Delsarte–Yudin bounds for 9 pure states on ℂP² with the double-Gaussian potential exp(−2.5r²) − 0.5 exp(−7.5r²)

N = 9 pure states of a system with 3 levels act as classical particles. Unit vectors x and y have the distance r = √(1 − |⟨x,y⟩|²). The energy E sums exp(−2.5r²) − 0.5 exp(−7.5r²) over all 36 pairs, and E₀ is its minimum. Particles may coincide.

Bounds, including those on the energy's second difference in N, are rounded outwards (lower ones down, upper ones up). Gaps and the slack on the trial come from the printed bounds.

Write exp(−2.5r²) − 0.5 exp(−7.5r²) as f(t), with t = |⟨x,y⟩|². The zonal polynomials of ℂP² are P₁ = (3t − 1)/2, P₂ = (10t² − 8t + 1)/3, P₃ = (35t³ − 45t² + 15t − 1)/4, P₄ = (126t⁴ − 224t³ + 126t² − 24t + 1)/5, P₅ = (462t⁵ − 1050t⁴ + 840t³ − 280t² + 35t − 1)/6, … By the addition theorem, each structure factor S_k = 1 + (2/9) Σ_pairs P_k(t) is a sum of squares. For h = Σ c_k P_k,
E = 40.5 c₀ − 4.5 h(1) + Σ_pairs (f − h) + 4.5 Σ_(k≥1) c_k S_k,
so E₀ ≥ 40.5 c₀ − 4.5 h(1) if h ≤ f and c₁, c₂, … ≥ 0. Numerically f = 0.210 + 0.337 P₁ + 0.111 P₂ − 0.0439 P₃ − 0.0603 P₄ − 0.0343 P₅ − 0.0139 P₆ + … The negative P₃ term rules out h = f.

Linear programs find h, and interval arithmetic proves h ≤ f. The dual optimum (uncertified) gives a particle w partners at each contact point t, and its first negative S_k shows the least degree worth trying next.
degree | t (w) with w ≥ 0.01 | f(t) | lower bound | next S_k ≤ −0.002 (k ≤ 20) | seconds
1 | 0.25 (8) | 0.152 | 5.4558606 | – | 0.04

The best of 300 descents has, numerically, the same distances around every particle. Its pairs lie at t = 1/4 (×36), where f = 0.1516. Its S_k start 0, 0, 2.0, 0.79, 0.63, 1.4. Its verified energy gives 5.4558606 ≤ E₀ ≤ 5.4558607. Random positions average 7.573, so the correlation energy (the amount that the upper bound saves) is 2.117. Relative to the correlation energy, the gap is under 0.0001% at degree 1.

A short certificate is exactly
h = 0.18237 + 0.2466 P₁,
with h ≤ f proved on 10 subintervals. It has h(1) = 0.42897 against f(1) = 0.5, so E₀ ≥ 5.455620. Its slack on the trial is 0.000241. From unrounded values, the S_k supply under 0.1% of that. The table shares out the rest, assigning the trial's pairs to the nearest local minimum of f − h.
t | P₁ | f | h | pairs | share of slack
0.25 | −0.125 | 0.15155 | 0.15155 | 36 | over 99.9%
1 | 1 | 0.50000 | 0.42897 | 0 | 0%

The same h gives E₀ ≥ 0.091185N² − 0.214485N for every N.
N | lower | trial's sites × occupancy | upper
7 | 2.96667 | 7×1 | 2.97366
8 | 4.1199 | 8×1 | 4.1467
9 | 5.455620 | 9×1 | 5.4558607
10 | 6.973 | 1×2 + 8×1 | 7.102
11 | 8.674 | 2×2 + 7×1 | 8.905
With the best bounds for 9, this puts E₀(10) − 2E₀(9) + E₀(8) between 0.18 and 0.34.